Boundary terms in a cluster bound for the Hubbard model on the two-leg ladder at n = 1

Spin-½ electrons move on an infinite one-dimensional lattice with sites A and B in each cell. Each cell's bonds, with the far end's cell offset in brackets, are of two types:
  α (legs): A–A(1), B–B(1)
  β (rungs): A–B
Each site has three bonds.

  H = −Σ_bonds t T_ij + Σ_sites (U/2) q_i²,

with T_ij = Σ_σ (c†_iσ c_jσ + h.c.) and q_i = n_i − 1. Here t = 1 and U = 2. There is n = 1 electron per site, and e is the ground-state energy per site.

Take the cluster A0 B0 A1 A2, with sites numbered 1 to 4 in that order. Sites are named by position, so B1 is site B of cell 1. Which equalities between the means of equivalent operators raise its lower bound on e most, starting from equal weights?

Bounds are rounded outwards (lower ones down, upper ones up). Gaps and percentages come from the printed numbers.

Averaging a ground state over the lattice's symmetries keeps its energy and gives equivalent terms equal means. All sites are equivalent. So if a cluster operator h has the same total coefficient, for each type of term, as one cell of H, then 2e = ⟨h⟩, which is at least the lowest level λ of h over all sectors of particle number and Sᶻ. Particle–hole symmetry makes a chemical potential unnecessary. A cluster's means refer to the lowest state of h, or to a mixture if there are several. The cluster has the bonds α 13 34, β 12. Equal weights give
  h = −(T_12 + T_13 + T_34) + 0.5(q_1² + q_2² + q_3² + q_4²),
and e ≥ −1.7877. The largest sector has 36 states. Some of the means that should agree are (uncertified)
  q_1² 0.413, q_2² 0.382, q_3² 0.413, q_4² 0.382;
  T_13 0.878, T_34 1.746.

Upper bounds come from trial states. Uncorrelated sites, filled at random so as to minimize just the on-site terms, have energy 0. A Hartree–Fock state in a doubled cell (local spins up to 0.19, hardly any net spin) gives e ≤ −0.9497. Matrix-product states of bond dimension 16, 40 and 100 give e ≤ −0.9473, −0.9824 and −0.9941. A gap is the distance from a lower bound to −0.9941, relative to the energy 0.9941 gained over the uncorrelated sites.

If operators F and G are equivalent in the lattice, a multiple of F − G may be added to h, and the best one forces ⟨F⟩ = ⟨G⟩. We write S_i for the spin at i and Y_ij = Σ_σ (c†_iσ c_jσ + h.c.)(n_i,−σ − n_j,−σ)². For the five types of operator whose means disagree most, among simple ones on up to three orbitals, imposing just the most violated relation gives
  Y_34 − Y_13, with mean 1.037: e ≥ −1.6896;
  T_34 − T_13, with mean 0.868: e ≥ −1.6951;
  q_1² T_34 − q_4² T_13, with mean 0.375: e ≥ −1.7346;
  S_1·S_3 − S_3·S_4, with mean 0.283: e ≥ −1.7017;
  q_1 q_3 − q_3 q_4, with mean 0.222: e ≥ −1.7311.
Each step below makes such trials and keeps the best, reoptimizing all coefficients. An arrow is a translation, and ~ another symmetry.
step | F | G | their sites | ⟨F⟩, ⟨G⟩ before | both after | lower bound | its rise as a share of the starting gap
1 | Y_34 | Y_13 | A1 A2 → A0 A1 | 1.583, 0.546 | 1.055 | −1.6896 | 12%
2 | q_1² | q_4² | A0 → A2 | 0.440, 0.301 | 0.407 | −1.6710 | 2.3%
3 | q_3² | q_2² | A1 ~ B0 | 0.434, 0.369 | 0.411 | −1.6671 | 0.5%
4 | T_34 | T_13 | A1 A2 → A0 A1 | 1.389, 1.378 | 1.385 | −1.6657 | 0.2%

Step 1 brings in operators that h did not contain. Rounded to three decimals, which removes step 1, the final certificate adds to h
  0.507(q_1² − q_4²) + 0.253(q_3² − q_2²) + 0.5(T_34 − T_13).
With 0, 1, 2, … electrons the lowest levels are about 2.00, −0.66, −2.70, −3.07, −3.331, −3.07, −2.70, −0.66, 2.00. The proved minimum gives e ≥ −3.3313/2 ≥ −1.6657.

Optimizing the weights of H's terms imposes 4 relations and gives −1.6657. Whole families, with P_ij = c†_i↑ c†_i↓ c_j↓ c_j↑ + h.c. and X_ij = Σ_σ (c†_iσ c_jσ + h.c.)(n_i,−σ − ½), add next to nothing to that. The trials were of q_i q_j, S_i·S_j, P_ij, X_ij, Y_ij, q_i² q_j², q_k² T_ij and q_k² S_i·S_j, alone and in combination.

The gap 0.6716 of the best bound splits among the terms of H by the difference of their uncertified means:
term | coefficient per site | mean in the bound | in the best trial state | part of the gap
q_i² | 1 | 0.4111 | 0.3591 | −0.0520
T_ij on α bonds | −1 | 1.3845 | 1.0243 | 0.3602
T_ij on β bonds | −0.5 | 1.3845 | 0.6580 | 0.3633
These approximate parts add up to 0.6715.

Result: −1.6657 ≤ e ≤ −0.9941, a gap of 68%. The lower bound comes from step 4, as worked above. The best mean-field energy found, −0.9497, is too high by 0.0444 to 0.7160.